Two qubits with YY coupling, and one mode with tilted coupling

With Pauli matrices X, Y, Z and an untruncated oscillator a, in units of a's quantum,
H = 1.5(Z₁ + Z₂) − 0.25Y₁Y₂ + a†a + (0.4(X₁ + X₂) + 0.2(Z₁ + Z₂))(a + a†).
Bound the ground energy E from below, by sums of squares and by constraints on the ground state's moments.

Bounds are rounded outwards (lower ones down, upper ones up). Gaps and percentages come from the printed numbers.

H is real and commutes with the relabelling (2 → 1, 1 → 2). A Ritz state with up to 10 quanta gives E ≤ −3.31300338, which is S ≈ 0.303 below the uncoupled level at −3.010. Dropping the square A†A with A = 0.4(X₁ + X₂) + 0.2(Z₁ + Z₂) + a leaves −0.4 + 1.5(Z₁ + Z₂) − 0.32X₁X₂ − 0.16(X₁Z₂ + Z₁X₂) − 0.25Y₁Y₂ − 0.08Z₁Z₂, so E ≥ −3.5001, a gap of 0.62 S.

Any other squares A†A may be dropped too, if what remains acts on the qubits alone. Letting A combine a, a† and qubit operators of the same symmetry gives −3.3163, closing 98% of that gap. Further terms in A, the best pair first, with the runners-up in brackets:
X₁X₂a and X₁X₂a†: −3.3152, 99% closed (in their place, the pair with Z₁Z₂a would reach about −3.3156 and that with Y₁Y₂a −3.3160).
(X₁a + X₂a) and (X₁a† + X₂a†): −3.313045, 99.98% closed (in their place, the pair with Y₁Y₂a would reach about −3.314954 and that with Z₁Z₂a −3.314954).

Pruned and rounded, such a certificate is H = R + Σ Qᵢⱼvᵢ†vⱼ, with Q positive semidefinite and given by its lower triangle:
v = (X₁ + X₂, i(Y₁ + Y₂), Z₁ + Z₂, a, a†),
Q = [0.431; −0.364, 0.327; 0.016, 0.017, 0.056; 0.274, −0.118, 0.217, 0.954; 0.126, −0.118, −0.017, 0, 0.046].
Expanding reproduces H's terms with oscillators, here up to adjoints and relabelling:
X₁a: 0.274 + 0.126 = 0.4
Z₁a: 0.217 − 0.017 = 0.2
a†a: 0.954 + 0.046 = 1
iY₁a: 0.118 − 0.118 = 0
What remains is R = −1.674 − 0.034(X₁ + X₂) + 0.772(Z₁ + Z₂) − 0.862X₁X₂ − 0.032(X₁Z₂ + Z₁X₂) − 0.904Y₁Y₂ − 0.112Z₁Z₂, whose lowest eigenvalue gives E ≥ −3.333. This short version closes 89% of the first gap.

Allowing every A that is linear in the oscillator is the same as minimizing ⟨H⟩ over moments of degree 2 with all ⟨A†A⟩ ≥ 0, and gives −3.3130051. An eigenstate also has ⟨[H, O]⟩ = 0.
A ground state has ⟨O†[H, O]⟩ ≥ 0 as well, since O cannot lower its energy. One case limits the fourth moment:
O = a²: ⟨0.8(X₁a†²a + X₂a†²a) + 0.4(Z₁a†²a + Z₂a†²a) + 2a†²a²⟩ ≤ 0.

In the table O runs over the products whose commutator fits the degree, and ⟨Oᵢ†[H, Oⱼ]⟩ is a positive matrix. A row keeps the bound from a subset of its constraints if that came out higher.
constraints | moments | lower bound | gap/S | time
degree 2: squares | 33 | −3.3130051 | 5.7e-6 | 20 ms
and [H, O] | 33 | −3.31300433 | 3.1e-6 | 20 ms
and O†[H, O] | 33 | −3.31300433 | 3.1e-6 | 40 ms
degree 4: squares alone | 80 | −3.3130051 | 5.7e-6 | 30 ms
and O†[H, O] for O = a² | 80 | −3.31300396 | 1.9e-6 | 40 ms
and [H, O] | 80 | −3.31300348 | 3.3e-7 | 40 ms
and O†[H, O] | 80 | −3.31300342* | 1.3e-7 | 0.1 s
*Proved, but the solver was too inaccurate to tell whether these constraints give more.
Squares of degree 4 alone gain nothing, as their quartic terms cannot cancel. The solver's residuals are bounded with the ground state's ‖aᵏψ‖ ≤ 1.2ᵏ, which follows from taking those powers for O. Maximizing ⟨H⟩ under the last row's constraints gives E ≤ −3.3130033 with no trial state.

With ⟨H⟩ held below the Ritz bound, the sixth row encloses these moments of the equal mixture of ground states:
moment | first row's optimum (uncertified) | proved
⟨Z₁⟩ | −0.958 | [−0.9584, −0.9583]
⟨Y₁Y₂⟩ | 0.067 | [0.0665, 0.0666]
⟨X₁a⟩ | −0.211 | [−0.2114, −0.2113]
⟨Z₁a⟩ | −0.521 | [−0.5212, −0.5211]
⟨a²⟩ | 0.378 | [0.3775, 0.3776]
⟨a†a⟩ | 0.334 | [0.3337, 0.3338]